Five neutrons in the 1g9/2 shell with J = 0 and J = 2 pairing: bounds on the lowest I = 7/2 level

Five neutrons occupy one j = 9/2 orbit, a finite basis of 10 states, as in the simplest model of ²¹³Pb on a ²⁰⁸Pb core. In MeV,
H = −n₀ − 0.5 n₂,
where n_J counts the pairs of angular momentum J = 0, 2, …, 8. Bound E, the lowest of the two levels with total spin I = 7/2.

Bounds are rounded outwards (lower ones down, upper ones up), and the certificate's collected terms down. Gaps and percentages come from the printed numbers.

⟨H⟩ depends only on the mean n_J ≥ 0, so minimizing it under any conditions that every state obeys bounds E from below. There are 5·4/2 = 10 pairs, so E ≥ 10·(−1) = −10. Written as a sum over pairs, I² fixes X = 6 n₂ + 20 n₄ + 42 n₆ + 72 n₈ at I(I + 1) + 5·3·j(j + 1) = 63/4 + 1485/4 = 387. These sum rules give −4.63, at n₀ = 37/8 and n₈ = 43/8.

The square of the rank-k multipole operator (k = 2, …, 9) can't be negative. Recoupled into pairs, it is G_k = 5 + 2 Σ R_k(J) n_J ≥ 0, with R_k(J) = −10{9/2 9/2 J; 9/2 9/2 k} (a 6j symbol). With v particles unpaired (the seniority), the quasi-spin Casimir gives n₀ = (5 − v)(7 − v)/20. The levels divide into 1 with v = 3 and 1 with v = 5, so n₀ ≤ 2/5.

Of these 9 inequalities the minimum violates five. Each step imposes the violated one that raises the bound most. Only the closest runners-up are named, and bounds come from the unrounded minima.
1. G₃ = 5 − (858 n₀ + 299 n₂ − 347 n₄ − 160 n₆ + 420 n₈)/429 is −9.51 there. Imposing G₃ ≥ 0 gives E ≥ −2.40, at n₀ ≈ 2.40, n₆ ≈ 5.35 and n₈ ≈ 2.25. In its place, G₉ (which was −4.3) would give −2.45, n₀ ≤ 2/5 would give −2.71 and G₅ (which was −6.8) would give −3.47.
2. Imposing n₀ ≤ 2/5 gives E ≥ −1.99, at n₀ = 2/5, n₂ ≈ 3.16, n₆ = 223/70 and n₈ ≈ 3.25. In its place, G₅ (which was −2.2) would give −2.25 and G₇ (which was −3.0) would give −2.25.
3. G₆ = 5 + (858 n₀ − 416 n₂ + 328 n₄ − 365 n₆ − 75 n₈)/429 is −0.54 there. Imposing G₆ ≥ 0 gives E ≥ −1.96, at n₀ = 2/5, n₂ ≈ 3.104, n₄ ≈ 0.2766, n₆ ≈ 2.832 and n₈ ≈ 3.388.
Now all 9 hold. For a certificate, subtract the conditions with rounded multipliers, collect terms, and give all 10 pairs the lowest coefficient:
H ≥ H − 0.1992 G₃ − 0.3493 (2/5 − n₀) − 0.05242 G₆ − 0.007796 (X − 387)
≥ 1.6192 − 0.3572 n₀ − 0.3572 n₂ − 0.3572 n₄ − 0.3572 n₆ − 0.3572 n₈
≥ 1.6192 − 10·0.3572 ≥ −1.96.
Leaving out one group at a time, the linear program falls to −2.71 without the odd-rank G_k, to −2.25 without seniority and to −1.99 without the even-rank G_k.

Trial states in this sector bound E from above. The best I = 7/2 vector in 16 determinants (10 ms), with n_J ≈ 0.40, 2.35, 1.66, 2.10, 3.50, gives E ≤ −1.574. (The state of seniority 3 does as well, to two decimals.) (A state of greatest G₂ does as well, to two decimals.) The best vector's excess of 0.386 MeV over −1.96 comes from the certificate's terms (multiplier times value in the unrounded state), led by 0.1992·1.27 for G₃ (66%) and 0.05242·2.40 for G₆ (33%). The other 1% is rounding.

For O of the form a†a†a† (T1) or a†a†a (T2), the three-body terms of O†O + OO† ≥ 0 cancel, which leaves 22 matrix conditions on the n_J, of size ≤ 5. Step 3 violates twelve, above all T2 at rank 15/2. That one implies 77 n₀ − 127 n₂ + 210 n₄ − 26 n₆ + 16 n₈ ≥ 0, where step 3 has −325, and this cut alone gives −1.84. With all 22, a minimum (uncertified) has n_J ≈ 0.40, 2.44, 1.58, 2.04, 3.54.
conditions | E ≥ | gap | time
sum rules | −4.63 | 384% | <1 ms
linear program | −1.96 | 48% | <1 ms
+ T1 | −1.66 | 11% | 20 ms
+ T2 | −1.621 | 5.9% | 30 ms
Gaps to the upper bound are shares of the 0.796 MeV of binding below −0.778, the mean energy of all states. So −1.621 ≤ E ≤ −1.574 MeV, with the lower bound from the T2 row, whose own certificate isn't printed.

Nearby spins have these numbers of levels, two lower bounds and upper bound.
I | levels | linear program | + T1, T2 | E ≤
1/2 | 1 | −1.93 | −1.36 | −0.86
3/2 | 1 | −2.05 | −1.65 | −0.96
5/2 | 2 | −2.01 | −1.66 | −1.34
7/2 | 2 | −1.96 | −1.63 | −1.57
9/2 | 3 | −2.08 | −1.86 | −1.71
11/2 | 2 | −1.80 | −1.49 | −1.15
13/2 | 2 | −1.70 | −1.38 | −1.15
15/2 | 2 | −1.58 | −1.26 | −0.68
The ground state lies at or below −1.71. Run on all 12 possible spins, listed or not, the linear program leaves I ≤ 11/2 for it, the least bound among the rest being −1.70 at I = 13/2. Adding T1 and T2 proves that I = 9/2, the least bound among the rest being −1.66 at I = 5/2.